Building the Kantorovich potential of three electrons on 12 sites of a triangular lattice

A finite lattice model has three electrons, at most one per site. Along two unit vectors at 60°, the sites are A (3,0), B (2,1), C (3,1), D (1,2), E (2,2), F (3,2), G (0,3), H (1,3), J (2,3), K (0,4), L (1,4), M (2,4):

     A
    B C
   D E F
  G H J
   K L M

The Coulomb pair energy 60/r is rounded to w = 60, 35, 30, 23, 20, 17, 17 at squared distances r² = 1, 3, 4, 7, 9, 12, 13. The mean occupations are ρ = A 0.3, B 0.9, C 0.3, D 0.3, E 0.3, F 0.2, G 0.1, H 0.2, J 0.1, K 0.1, L 0.1, M 0.1. A plan is a mixture of configurations (lists of occupied sites) with these means, and V is the least mean repulsion of any plan. No quantum state with these occupations has less.

The pair energies are
   B  C  D  E  F  G  H  J  K  L  M
A 60 60 30 35 30 20 23 23 17 17 17
B    60 60 60 35 30 35 30 23 23 20
C       35 60 60 23 30 35 20 23 23
D          60 30 60 60 35 35 30 23
E             60 35 60 60 30 35 30
F                23 35 60 23 30 35
G                   60 30 60 35 23
H                      60 60 60 35
J                         35 60 60
K                            60 30
L                               60

Given any potential u on the sites, call a configuration's repulsion minus its sum of u its net energy. If c is the lowest of the 220 net energies, averaging gives V ≥ c + Σ u_i ρ_i. Start from the potential of ρ less the one unit of charge nearest the site (its own first), rounded: u = A 70, B 93, C 89, D 86, E 102, F 64, G 53, H 70, J 61, K 45, L 48, M 42. The lowest is CDM, with c = 81 − 89 − 86 − 42 = −136, so V ≥ −136 + 239.5 = 103.5.

If every lowest configuration has at most k electrons in a set S, but ρ(S) > k, raising u on S by δ gains δ(ρ(S) − k), until a fuller configuration ties. Each step scans many sets for an S with a large gain. It lists the configurations that are lowest, then one that ties with them soonest and its present net energy.
1. S = B has ρ = 0.9 but gets none from CDM. BCH has 1 there, at 125 − 93 − 89 − 70 = −127, so δ = 9. Now u = (70, 102, 89, 86, 102, 64, 53, 70, 61, 45, 48, 42), c = −136, V ≥ 111.6.
2. S = ABFJ has ρ = 1.5 but gets at most 1 from BCH, BEK, BEM, CDM. BFG has 2 there, at 88 − 102 − 64 − 53 = −131, so δ = 5. Now u = (75, 107, 89, 86, 102, 69, 53, 70, 66, 45, 48, 42), c = −141, V ≥ 114.1.
3. S = AB has ρ = 1.2 but gets 1 from BCH, BEK, BEM, BFG, BFH. ABJ has 2 there, at 113 − 75 − 107 − 66 = −135, so δ = 6. Now u = (81, 113, 89, 86, 102, 69, 53, 70, 66, 45, 48, 42), c = −147, V ≥ 115.3.
4. S = BD has ρ = 1.2 but gets 1 from ABJ, BCH, BEK, BEM, BFG, BFH. BDF has 2 there, at 125 − 113 − 86 − 69 = −143, so δ = 4. Now u = (81, 117, 89, 90, 102, 69, 53, 70, 66, 45, 48, 42), c = −151, V ≥ 116.1.
5. S = ABCDEG has ρ = 2.2 but gets at most 2 from ABJ, BCH, BDF, BEK, BEM, BFG, BFH. ADE has 3 there, at 125 − 81 − 90 − 102 = −148, so δ = 3. Now u = (84, 120, 92, 93, 105, 69, 56, 70, 66, 45, 48, 42), c = −157, V ≥ 116.7.
6. S = ABCDGKLM has ρ = 2.2 but gets 2 from ABJ, ADE, BCH, BDF, BEK, BEM, BFG. BCG has 3 there, at 113 − 120 − 92 − 56 = −155, so δ = 2. Now u = (86, 122, 94, 95, 105, 69, 58, 70, 66, 47, 50, 44), c = −161, V ≥ 117.1.
7. S = L has ρ = 0.1 but gets none from ABJ, ADE, BCG, BCH, BDF, BEK, BEM, BFG. BCL has 1 there, at 106 − 122 − 94 − 50 = −160, so δ = 1. Now u = (86, 122, 94, 95, 105, 69, 58, 70, 66, 47, 51, 44), c = −161, V ≥ 117.2.
8. S = ABDGHKLM has ρ = 2.1 but gets 2 from ABJ, ADE, BCG, BCH, BCL, BDF, BEK, BEM, BFG. ABH has 3 there, at 118 − 86 − 122 − 70 = −160, so δ = 1. Now u = (87, 123, 94, 96, 105, 69, 59, 71, 66, 48, 52, 45), c = −163, V ≥ 117.3.

The lowest configurations can now be mixed into ρ, and such a plan attains the bound:
probability | configuration | repulsion | sum of u
0.2 | BDF | 60 + 35 + 30 = 125 | 288
0.1 | ABH | 60 + 23 + 35 = 118 | 281
0.1 | ABJ | 60 + 23 + 30 = 113 | 276
0.1 | ADE | 30 + 35 + 60 = 125 | 288
0.1 | BCG | 60 + 30 + 23 = 113 | 276
0.1 | BCH | 60 + 35 + 30 = 125 | 288
0.1 | BCL | 60 + 23 + 23 = 106 | 269
0.1 | BEK | 60 + 23 + 30 = 113 | 276
0.1 | BEM | 60 + 20 + 30 = 110 | 273
Hence V = 0.2·125 + 0.1·118 + 0.1·113 + 0.1·125 + 0.1·113 + 0.1·125 + 0.1·106 + 0.1·113 + 0.1·110 = 117.3, which is 50.4 below the mean field, Σ_{i<j} w_ij ρ_i ρ_j = 167.7. Relative to that 50.4, the gap was 27% initially, 6.3% after step 2, 2.4% after step 4, 0.40% after step 6 and 0.20% after step 7.